Partition function of an Ising antiferromagnet on a preferential-attachment graph

Spins σ = ±1 on sites a to n have H = −ΣJσσ′ over 24 bonds.
J = −1: ac, af, ag, ai, bc, bd, be, bh, bj, cd, cf, ch, cj, ck, cm, de, dn, en, fg, fk, gi, hl, il, jm
Bound ln Z at kT = 2.

Bounds are rounded outwards (lower ones down, upper ones up), and the gaps between them come from the printed numbers.

As a trial state, keep only the tree ac, be, bh, bj, cd, ch, dn, fg, fk, gi, hl, il, jm. Correlations multiply along it, with t = tanh(1/2) = 0.4621, so the other bonds' J⟨σσ⟩ are: af via chlig, −t⁶; ag via chli, t⁵; ai via chl, −t⁴; bc via h, −t²; bd via hc, t³; cf via hlig, t⁵; cj via hb, t³; ck via hligf, −t⁶; cm via hbj, −t⁴; de via chb, −t⁴; en via bhcd, t⁵. Gibbs–Bogoliubov adds (−t² + 2t³ − 3t⁴ + 3t⁵ − 2t⁶)/T to 14 ln 2 + 13 ln cosh(1/2), so ln Z ≥ 11.210. Retuning the tree's correlations gives 11.222, with ch moving most, to −0.39.

If a random tree contains each bond with probability ρ, then H is the mean of tree models with couplings J/ρ, and convexity bounds ln Z from above. With the two trees
ag, ai, bc, bd, bh, cf, cj, de, en, fg, fk, hl, jm
ac, af, ag, be, bj, cd, ch, ck, cm, dn, gi, il, jm
equally likely, ln Z ≤ 14 ln 2 + 11 ln cosh(1) + 2 ln cosh(1/2) ≤ 14.716. Over all 71,152 spanning trees, ρ is the effective resistance: it runs from about 0.36 on bc to about 0.73 on hl. The unrounded values give 14.667.

Any n sites can hold Σρ ≤ n − 1, and within that limit the best ρ evens out |J|/ρ. Taking the densest part each time, and then contracting it, gives the bonds among b, c, d, e, h, j, m, n, with Σ|J| = 13 for seven tree bonds; then the rest, with Σ|J| = 11 for six tree bonds. So ln Z ≤ 14 ln 2 + 7 ln cosh(13/14) + 6 ln cosh(11/12) ≤ 14.599, whatever the signs.

Splitting Z by the relative signs of some spins merges them into one, which feels the sum of their fields. Each line bounds one branch's ln Z with its own best ρ, after any constant ΣJσσ′/T among the merged spins.
b = c: field −a − 2d − e − f − 2h − 2j − k − m; −1/2 + 13 ln 2 + 6 ln cosh(1) + 6 ln cosh(11/12) ≤ 13.3447
b = −c: field a − e + f + k + m; 1/2 + 13 ln 2 + 5 ln cosh(9/10) + 2 ln cosh(3/4) + 5 ln cosh(1/2) ≤ 12.4272
b = c = f: field −2a − 2d − e − g − 2h − 2j − 2k − m; −1 + 12 ln 2 + 11 ln cosh(1) ≤ 12.0894
b = c = −f: field −2d − e + g − 2h − 2j − m; 12 ln 2 + 6 ln cosh(1) + 4 ln cosh(3/4) ≤ 11.9536
b = −c = f: field −e − g + m; 1 + 12 ln 2 + 4 ln cosh(3/4) + 6 ln cosh(1/2) ≤ 11.0716
b = −c = −f: field 2a − e + g + 2k + m; 12 ln 2 + 4 ln cosh(1) + 2 ln cosh(3/4) + 5 ln cosh(1/2) ≤ 11.1700
b = c = f = d: field −2a − 2e − g − 2h − 2j − 2k − m − n; −2 + 11 ln 2 + 10 ln cosh(1) ≤ 9.9625
b = c = f = −d: field −2a − g − 2h − 2j − 2k − m + n; 11 ln 2 + 8 ln cosh(1) + 2 ln cosh(1/2) ≤ 11.3351
b = c = −f = d: field −2e + g − 2h − 2j − m − n; −1 + 11 ln 2 + 5 ln cosh(1) + 4 ln cosh(3/4) ≤ 9.8266
b = c = −f = −d: field g − 2h − 2j − m + n; 1 + 11 ln 2 + 3 ln cosh(1) + 4 ln cosh(3/4) + 2 ln cosh(1/2) ≤ 11.1993
b = −c = f = d: field −2e − g + m − n; 1 + 11 ln 2 + 2 ln cosh(1) + 2 ln cosh(3/4) + 5 ln cosh(1/2) ≤ 10.6093
b = −c = f = −d: field −g + m + n; 1 + 11 ln 2 + 2 ln cosh(3/4) + 7 ln cosh(1/2) ≤ 9.9820
b = −c = −f = d: field 2a − 2e + g + 2k + m − n; 11 ln 2 + 6 ln cosh(1) + 4 ln cosh(1/2) ≤ 10.7078
b = −c = −f = −d: field 2a + g + 2k + m + n; 11 ln 2 + 4 ln cosh(1) + 6 ln cosh(1/2) ≤ 10.0805
The table sums Z over these branches and those of further splits, giving each its own retuned tree for the lower bound. The spins are picked greedily for the upper bound, in an untimed search. Gaps are relative to ln Z − 14 ln 2, which by enumeration is 2.126.
spins merged | ln Z ≥ | ln Z ≤ | gap | time
bc | 11.460 | 13.681 | 104% | 0.1 s
bcf | 11.622 | 13.058 | 68% | 0.2 s
bcfd | 11.677 | 12.699 | 48% | 0.3 s
bcfda | 11.735 | 12.435 | 33% | 0.5 s
bcfdag | 11.769 | 12.227 | 22% | 0.7 s
bcfdagj | 11.796 | 12.029 | 11% | 1 s
bcfdagje | 11.816 | 11.885 | 3.2% | 1 s

Of ten rings of 3 bonds, all are frustrated; of nine rings of 4 bonds, none is frustrated. Enumeration gives the levels −12 (×34), −10 (×192), −8 (×672), −6 (×1500), … and ln Z = 11.830. Bethe's choice ρ = 1 gives 12.587, which the bounds already show to be too high. At other temperatures, without branching, ln Z is bounded as follows.
T | tree ≥ | exact | reweighted ≤
8 | 9.80 | 9.87 | 10.05
4 | 10.09 | 10.32 | 11.05
1 | 15.24 | 16.34 | 25.02
1/2 | 26.81 | 27.63 | 48.71